Temple and Schur bounds for Cr₅ as a trigonal bipyramid without equatorial bonds

All 5 sites are Cr³⁺ (s = 3/2). H = Σ J Sᵢ·Sⱼ over 6 bonds (model values, cm⁻¹):
J = 10 on 1–5, 2–5, 3–4, 3–5
J = 8 on 1–4, 2–4
Bound E(S), the lowest energy of total spin S, and find the ground state's spin.

Bounds are rounded outwards (lower ones down, upper ones up), and the squared elements w and the terms of Schur's sum are rounded up. Errors and differences come from the printed numbers.

With S(…) summing spins, H is H₀ = 10 S(1,2,3)·S(4,5) plus V = −2 S₁·S₄ − 2 S₂·S₄. If S(1,3), S(1,2,3) and S(4,5) have spins a, b and c, H₀ has Kambe's levels ε = −5 b(b+1) − 5 c(c+1) + 5 S(S+1). Piece by piece,
  −2 S₁·S₄ ≥ −2×(3/2)×(3/2) = −4.5
  −2 S₂·S₄ ≥ −2×(3/2)×(3/2) = −4.5
So V ≥ −4.5 − 4.5 = −9.

By Weyl, a sector's nth level is at least its nth ε − 9; ρ is this bound for n = 2. Its first Kambe state has ⟨H⟩ = η ≥ E, where each bond of V adds J × projection factors × the dot product of the groups it joins. V's squared elements w to other states follow from 6j symbols, and only nonzero ones are listed. Temple gives E ≥ η − Σw/(ρ − η) if η < ρ. The Schur complement gives E ≥ L if L < ρ and Σ w/(ε − 9 − L) ≤ η − L.

S = 3/2, 34 multiplets: (a, b, c) = (3, 9/2, 3) at ε = −165, (2, 7/2, 3) at −120, (3, 7/2, 3) at −120, (2, 7/2, 2) at −90, …
  η = −165 − 2×(1/3)×(1/2)×(−33/2) − 2×(1/3)×(1/2)×(−33/2) = −154, and ρ = −129.
  To (2, 7/2, 3) at −120: w = 2²×15/64 = 0.9375
  To (3, 7/2, 3) at −120: w = (−2 + 2×2)²×5/64 = 0.3125
  To (2, 7/2, 2) at −90: w = 2²×45/64 = 2.8125
  To (3, 7/2, 2) at −90: w = (−2 + 2×2)²×15/64 = 0.9375
  Temple: E ≥ −154 − 5/25 ≥ −154.2000.
  Schur: L = −154.1179 works, as 0.9375/25.1179 + 0.3125/25.1179 + 2.8125/55.1179 + 0.9375/55.1179 ≤ 0.03733 + 0.01245 + 0.05103 + 0.01701 = 0.11782 ≤ 0.1179.

S = 5/2, 36 multiplets: (a, b, c) = (3, 9/2, 3) at ε = −140, (3, 9/2, 2) at −110, (2, 7/2, 3) at −95, (3, 7/2, 3) at −95, …
  η = −140 − 2×(1/3)×(1/2)×(−14) − 2×(1/3)×(1/2)×(−14) = −392/3, between −130.666667 and −130.666666, and ρ = −119.
  To (3, 9/2, 2) at −110: w = (−2 − 2)²×55/144 < 6.1112
  To (2, 7/2, 3) at −95: w = 2²×55/96 < 2.2917
  To (3, 7/2, 3) at −95: w = (−2 + 2×2)²×55/288 < 0.76389
  To (2, 7/2, 2) at −65: w = 2²×55/96 < 2.2917
  To (3, 7/2, 2) at −65: w = (−2 + 2×2)²×55/288 < 0.76389
  Temple: E ≥ −130.666667 − 12.22238/11.666666 ≥ −131.7143.
  Schur: L = −131.3276 works, as 6.1112/12.3276 + 2.2917/27.3276 + 0.76389/27.3276 + 2.2917/57.3276 + 0.76389/57.3276 ≤ 0.495734 + 0.083861 + 0.027954 + 0.039976 + 0.013325 = 0.66085 ≤ 0.660933.

S = 1/2, 20 multiplets: (a, b, c) = (2, 7/2, 3) at ε = −135, (3, 7/2, 3) at −135, (1, 5/2, 3) at −100, (2, 5/2, 3) at −100, …
  η = −135 − 2×(2/7)×(1/2)×(−27/2) − 2×(3/7)×(1/2)×(−27/2) = −1755/14, between −125.35715 and −125.35714. The lowest ε is degenerate, so Weyl's E ≥ −144 stands.

Diagonalization certifies −154.084880 ≤ E(3/2) ≤ −154.084879. Errors from that upper end, relative to η − E ≈ −154 + 154.084879 = 0.084879, with Schur and Ritz keeping the lowest Kambe states exactly:
  Weyl: ≥ −174 (23463%)
  Temple: ≥ −154.2000 (136%)
  1 state: ≥ −154.1179 (39%), ≤ −154 (100%)
  3 states: ≥ −154.1009 (19%), ≤ −154.0289 (66%)
  5 states: ≥ −154.084902 (0.027%), ≤ −154.08468 (0.23%)
  12 states: ≥ −154.084898 (0.022%), ≤ −154.08470 (0.21%)
  18 states: ≥ −154.084880 (<0.01%), ≤ −154.084879 (<0.01%)
With the true second level, about −113.33, in place of ρ, Temple's formula would give −154 − 5/40.67 ≈ −154.1229, an error of 45%.

For other spins Weyl gives E(7/2) ≥ −114 from (3, 9/2, 3), E(9/2) ≥ −69 from (3, 9/2, 3), E(11/2) ≥ −14 from (3, 9/2, 3), and no less for the rest. So S = 3/2 is lowest, by between −144 + 154.084879 = 10.084879 and −130.666666 + 154.08488 = 23.418214 cm⁻¹.